Free energy of a spin-5/2 Heisenberg cluster on an open chain of 3

Quantum spins a, b, c of size 5/2 have H = ΣJ S·S′ = a·b − 2 b·c. With ħ and Boltzmann's constant 1, bound F = −T ln Z at T = 8.

Bounds are rounded outwards (lower ones down, upper ones up), and the gaps between them come from the printed numbers.

There are 6³ = 216 states. With X = S(S + 1) = 35/4, the means mₙ of Hⁿ over them are m₁ = 0, m₂ = ΣJ²XX′/3 = ((35/4)² + 4×(35/4)²)/3 = 6125/48 and, with no triangles, m₃ = −ΣJ³XX′/6 = −((35/4)² − 8×(35/4)²)/6 = 8575/96. Exact integer traces give the next ones as 77463365/2304, 16979725/256.

Adding angular momenta, a·b ≥ −35/4 and −2 b·c ≥ −25/2, so H ≥ −85/4. Likewise a·b ≤ 25/4 and −2 b·c ≤ 35/2, so H ≤ 95/4.

Z/216 is the mean over the spectrum of φ(x) = exp(−(1/8)x), whose derivatives alternate in sign. A Gauss, Radau or Lobatto rule replaces the spectrum by a few weighted nodes with the same first K moments. It fixes none, one or both of those two ends as nodes, and the others are the roots of an orthogonal polynomial. By Hermite's remainder it overestimates Z if it has a node at −85/4, and otherwise underestimates it.
K = 2: Radau gives (245/1112) φ(−85/4) + (867/1112) φ(1225/204) ≈ 3.138 + 0.368, so F ≥ −53.039.
   Radau gives 0.815512 φ(−5.37281) + (245/1328) φ(95/4) ≈ 1.59626 + 0.00948, so F ≤ −46.790.
K = 3: Lobatto gives 0.14443 φ(−85/4) + 0.7455 φ(441/724) + 0.1101 φ(95/4) ≈ 2.0571 + 0.6908 + 0.0057, so F ≥ −51.106.
   Gauss, from the roots of 240x² − 168x − 30625, gives 0.515485 φ(−10.9516) + 0.4845 φ(11.65) ≈ 2.0265 + 0.1129, so F ≤ −49.086.
K = 4: Radau, from the roots of 487920x² − 4484376x − 37383325, gives 0.08941 φ(−85/4) + 0.5708 φ(−5.291) + 0.3398 φ(14.48) ≈ 1.273 + 1.106 + 0.056, so F ≥ −50.122.
   Radau, from the roots of 604560x² + 4207032x − 52267075, gives 0.38054 φ(−13.407) + 0.55545 φ(6.448) + 0.064008 φ(95/4) ≈ 2.0334 + 0.2481 + 0.0033, so F ≤ −49.612.
K = 5: Lobatto, from the roots of x² − 1.4232x − 81.349, gives 0.06608 φ(−85/4) + 0.46017 φ(−8.3358) + 0.4297 φ(9.759) + 0.04409 φ(95/4) ≈ 0.9412 + 1.3045 + 0.1269 + 0.0023, so F ≥ −49.922.
   Gauss, from the roots of x³ − 1.817225x² − 262.2088x + 142.5625, gives 0.261209 φ(−15.5892) + 0.5139 φ(0.5423) + 0.2249 φ(16.86) ≈ 1.8335 + 0.4802 + 0.0273, so F ≤ −49.806.
K = 6: Radau, from the roots of x³ − 11.432x² − 173.84x + 879.22, gives 0.0481335 φ(−85/4) + 0.34570 φ(−11.172) + 0.44345 φ(4.299) + 0.16272 φ(18.30) ≈ 0.6856 + 1.3970 + 0.2591 + 0.0165, so F ≥ −49.866.
   Radau, from the roots of x³ + 7.093x² − 200.2x − 627.7, gives 0.199276 φ(−16.79) + 0.456440 φ(−2.955) + 0.313768 φ(12.65) + 0.0305162 φ(95/4) ≈ 1.6253 + 0.6604 + 0.0645 + 0.0016, so F ≤ −49.843.

Twenty traces took <0.01 s. Gaps are relative to −T ln 216 − F, which is 6.85 at the last row's midpoint.
K | F ≥ | F ≤ | gap
6 | −49.866 | −49.843 | 0.34%
7 | −49.8561 | −49.8523 | 0.055%
8 | −49.85402 | −49.85348 | 0.0079%
9 | −49.853773 | −49.853698 | 0.0011%
10 | −49.8537306 | −49.8537218 | 0.00013%
11 | −49.8537270 | −49.8537259 | 1.6×10⁻⁵%
For the lower bound at K = 6, the floor −20.16 from a certified diagonalization gives −49.863.

Lieb's coherent-state bounds put Z/216 between those of classical spins of lengths S and S + 1. On this tree they are products of sinh(u)/u over bonds, where u is |J|/T times the two lengths. The shorter spins have u = 25/32, 25/16 and the longer ones 49/32, 49/16, so −55.90 ≤ F ≤ −46.82.

The susceptibility has χT = tr M²e^(−H/T)/Z, with M = ΣSᶻ. The same rules bound that trace, on the spectrum weighted by M², and it is divided by the opposite bound on Z. The mean of M² over all states is ΣX/3 = 35/4, that of M²H is (2/9)ΣJXX′ = −1225/72, and higher powers of H give 1512875/1728, −536795/288, 5204893925/27648. With K = 12:
T | F ≥ | F ≤ | χT ≥ | χT ≤
32 | −173.970 | −173.969 | 9.148 | 9.149
16 | −89.796 | −89.795 | 9.251 | 9.252
8 | −49.854 | −49.853 | 8.741 | 8.742
4 | −32.280 | −32.279 | 6.946 | 6.947
2 | −25.11 | −25.09 | 4.81 | 4.89